Ground-state bootstrap of two coupled Kerr oscillators with one- and two-photon driving

Bosonic modes a and b have, with no cut-off on the number of quanta,
  H = a†²a² − 3a†a − 2(a†² + a²) + 2b†²b² + b†b + (b† + b) + 0.5(a†b† + ab).
Bound its lowest eigenvalue E₀ on both sides.

Bounds, including derived ones, are rounded outwards (lower ones down, upper ones up). Widths and growth factors come from the printed numbers, and keep two significant digits.

Means are taken in a ground state, averaged over complex conjugation, so they are real. The equations of motion are
  [a, H] = 2a†a² − 4a† − 3a + 0.5b†
  [b, H] = 4b†b² + 0.5a† + b + 1
Stationarity, ⟨[O, H]⟩ = 0, gives
  O = a: 2⟨a†a²⟩ − 7⟨a⟩ + 0.5⟨b⟩ = 0
  O = b: 4⟨b†b²⟩ + 0.5⟨a⟩ + ⟨b⟩ + 1 = 0
  O = a²: 4⟨a†a³⟩ − 4⟨a²⟩ − 8⟨a†a⟩ + ⟨b†a⟩ − 4 = 0
  O = a†b: −2⟨a†b†a²⟩ + 4⟨b†²ab⟩ + 0.5⟨a²⟩ + 4⟨ab⟩ + 4⟨b†a⟩ − 0.5⟨b²⟩ + ⟨a⟩ = 0
  O = ab: 2⟨a†a²b⟩ + 4⟨b†ab²⟩ + 0.5⟨a†a⟩ − 2⟨ab⟩ − 4⟨b†a⟩ + 0.5⟨b†b⟩ + ⟨a⟩ + 0.5 = 0
No operator lowers the ground energy, so ⟨O†[H, O]⟩ ≥ 0:
  O = a: −2⟨a†²a²⟩ + 4⟨a²⟩ + 3⟨a†a⟩ − 0.5⟨ab⟩ ≥ 0
  O = a†: 2⟨a†²a²⟩ − 4⟨a²⟩ + ⟨a†a⟩ + 0.5⟨ab⟩ − 3 ≥ 0
  O = b: −4⟨b†²b²⟩ − 0.5⟨ab⟩ − ⟨b†b⟩ − ⟨b⟩ ≥ 0
  O = b†: 4⟨b†²b²⟩ + 0.5⟨ab⟩ + 9⟨b†b⟩ + ⟨b⟩ + 1 ≥ 0
  O = a†a: 8⟨a²⟩ − 0.5⟨ab⟩ ≥ 0
  O = a†b: 2⟨a†²b†a²b⟩ − 4⟨a†b†²ab²⟩ − 0.5⟨a†a²b⟩ − 4⟨b†a²b⟩ + 0.5⟨b†ab²⟩ − 4⟨b†²b²⟩ − ⟨a†ab⟩ − ⟨ab⟩ − 4⟨b†b⟩ − ⟨b⟩ ≥ 0

By themselves, squares O†O with O above degree 2 add nothing, since their leading terms can't cancel. They count in the rows that impose both ⟨O†O⟩ ≥ 0 and ⟨O†[H, O]⟩ ≥ 0. The table has the least and greatest ⟨H⟩ that the constraints allow, for all O up to a degree, from exactly checked semidefinite duals. The width between them is relative to 0.495, the best upper bound's gain over the best coherent state, whose energy is about −14.000.

constraints | free moments | lower | upper | width | seconds
squares only | 37 | −14.566 | none | — | 0.04
both, degree 2 | 51 | −14.564 | −5.448 | 18 | 0.1
both, degree 3 | 120 | −14.495464 | −12.520 | 4.0 | 2
both, degree 4 | 228 | −14.495430629 | −12.541 | 3.9 | 26

A trial state with 30 oscillator states a mode gives E₀ ≤ −14.495430616. With constraints left out at degree 3, each bound's distance from the opposite end of the best interval, [−14.495430629, −14.495430616], grows by the factor in brackets:

restriction | lower | upper
O above degree 2 only annihilates | −14.534 (×1200) | −9.349 (×2.6)
O above degree 2 has at most one creation operator | −14.5033 (×240) | −12.160 (×1.2)
no O above degree 2 mixes modes | −14.49579 (×11) | −11.876 (×1.3)
⟨O†[H, O]⟩ ≥ 0 only to degree 2, stationarity kept | −14.4966 (×35) | −12.242 (×1.1)
⟨O†O⟩ only to degree 2 | −14.526 (×920) | −10.150 (×2.2)

With ⟨H⟩ at most the trial state's energy, the constraints bound other means, beside uncertified values.

mean of | certified at degree 3 | an optimum with squares only
a†a | [3.73494, 3.73517] | 3.76
b†b | [0.61744, 0.61753] | 0.61
a†²a² | [12.8872, 12.8884] | 12.79
a† + a | [3.84677, 3.84774] | 3.66
a†² + a² | [7.07767, 7.07800] | 7.06
a†b + b†a | [−2.82799, −2.82749] | −2.73
a†b† + ab | [−2.93286, −2.93240] | −2.84
a†b†ab | [2.37733, 2.37766] | 2.34

The best coherent state, rounded to a = 1.9 and b = −0.7, gives E₀ ≤ −13.997. The ratio ⟨a†²a²⟩/⟨a†a⟩² is in [0.9237, 0.9240], so the number distribution is narrower than Poisson's. The variance of a + a† is in [0.7424, 0.7508], below the vacuum's 1. The covariance of a†a and b†b is positive, in [0.07075, 0.07156].